Ranking 4 shapes of H₇⁶⁺

Shape I: Sites 1–7 are fixed at (0,1,1), (1,0,0), (1,0,2), (2,1,1), (2,3,1), (3,2,0) and (3,2,2), in units of 1.8/√3.
Shape II: Sites 1–7 are fixed at (0,2,3), (1,1,0), (1,1,2), (2,2,1), (3,1,2), (3,3,2) and (4,0,1), in units of 1.8/√3.
Shape III: Sites 1–7 are fixed at (0,2,1), (1,1,0), (1,3,0), (2,0,1), (2,2,1), (3,1,2) and (3,3,2), in units of 1.8/√3.
Shape IV: Sites 1–7 are fixed at (0,1,1), (1,0,0), (1,0,2), (2,1,1), (3,2,0), (3,2,2) and (4,1,1), in units of 1.8/√3.
Each site holds a proton. An electron in ℝ³ has H = −½Δ − Σ Zᵢ/rᵢ in atomic units, Zᵢ being the 7 charges and rᵢ its distances to them. How do I, II, III and IV rank by the ground energy E, and by E + U with the nuclear repulsion U?

Bounds are rounded outwards (lower ones down, upper ones up). Differences and the percentage come from the printed bounds.

First, each one's point group, its repulsion, and the upper bound from an atomic orbital exp(−Zᵢrᵢ) on the best site:
I (C₂v): U = 8/1.8 + 4/√4.32 + 3/√8.64 + 4/√11.88 + 2/3.6 is in [9.1056, 9.1057]. Site 4 feels the potential 4/1.8 + 2/2.08 ≈ 3.18, and gives E ≤ −3.46.
II (C₂): U = 6/1.8 + 3/√4.32 + 4/√8.64 + 6/√11.88 + 1/3.6 + 1/√25.92 is in [8.3525, 8.3526]. Site 4 feels the potential 4/1.8 + 2/2.94 ≈ 2.90, and gives E ≤ −3.22.
III (C₁): U = 8/1.8 + 4/√4.32 + 3/√8.64 + 4/√11.88 + 2/3.6 is in [9.1056, 9.1057]. Site 5 feels the potential 4/1.8 + 2/2.08 ≈ 3.18, and gives E ≤ −3.46.
IV (C₂h): U = 8/1.8 + 4/√4.32 + 2/√8.64 + 4/√11.88 + 2/3.6 + 1/√17.28 is in [9.0059, 9.0060]. Site 4 is as in I.

By Lieb's monotonicity theorem, E can't fall if none of the 21 distances shrinks.
E(I) ≤ E(IV): sending I's sites 1–7 to IV's 1, 2, 3, 4, 7, 5, 6 stretches R₁₅ from 2.94 to 4.16.

Write E = −k²/2. Relative to −½Δ + k²/2, each k/rᵢ has the eigenvalue 1/n on the nth shell of Sturmians (hydrogen orbitals with exponent k) about its site. Raising these to 1/(N+1) past shell N can only strengthen the attraction, and dropping them only weaken it, so finite matrices enclose E (Birman–Schwinger). The table has these enclosures, and how many of the 6 pairs they order.
N | I | II | III | IV | by E | by E+U | time
2 | [−4.75, −2.23] | [−4.71, −2.08] | [−4.75, −2.24] | [−4.75, −2.21] | 0 | 0 | 50 ms
4 | [−3.77, −3.43] | [−3.63, −3.19] | [−3.79, −3.46] | [−3.75, −3.38] | 0 | 3 | 80 ms
6 | [−3.721, −3.682] | [−3.563, −3.509] | [−3.744, −3.703] | [−3.691, −3.646] | 4 | 5 | 0.3 s
8 | [−3.714, −3.697] | [−3.553, −3.533] | [−3.736, −3.719] | [−3.683, −3.665] | 6 | 6 | 1.5 s

With the best bounds above, the differences in E are I − III in [0.005, 0.039], IV − I in [0.014, 0.049] and II − IV in [0.112, 0.150]. So III < I < IV < II. The widest enclosure is 12% of the least difference between III and II, 0.166. The differences in E + U are IV − II in [0.503, 0.542], III − IV in [0.028, 0.064] and I − III in [0.004, 0.040]. So II < IV < III < I.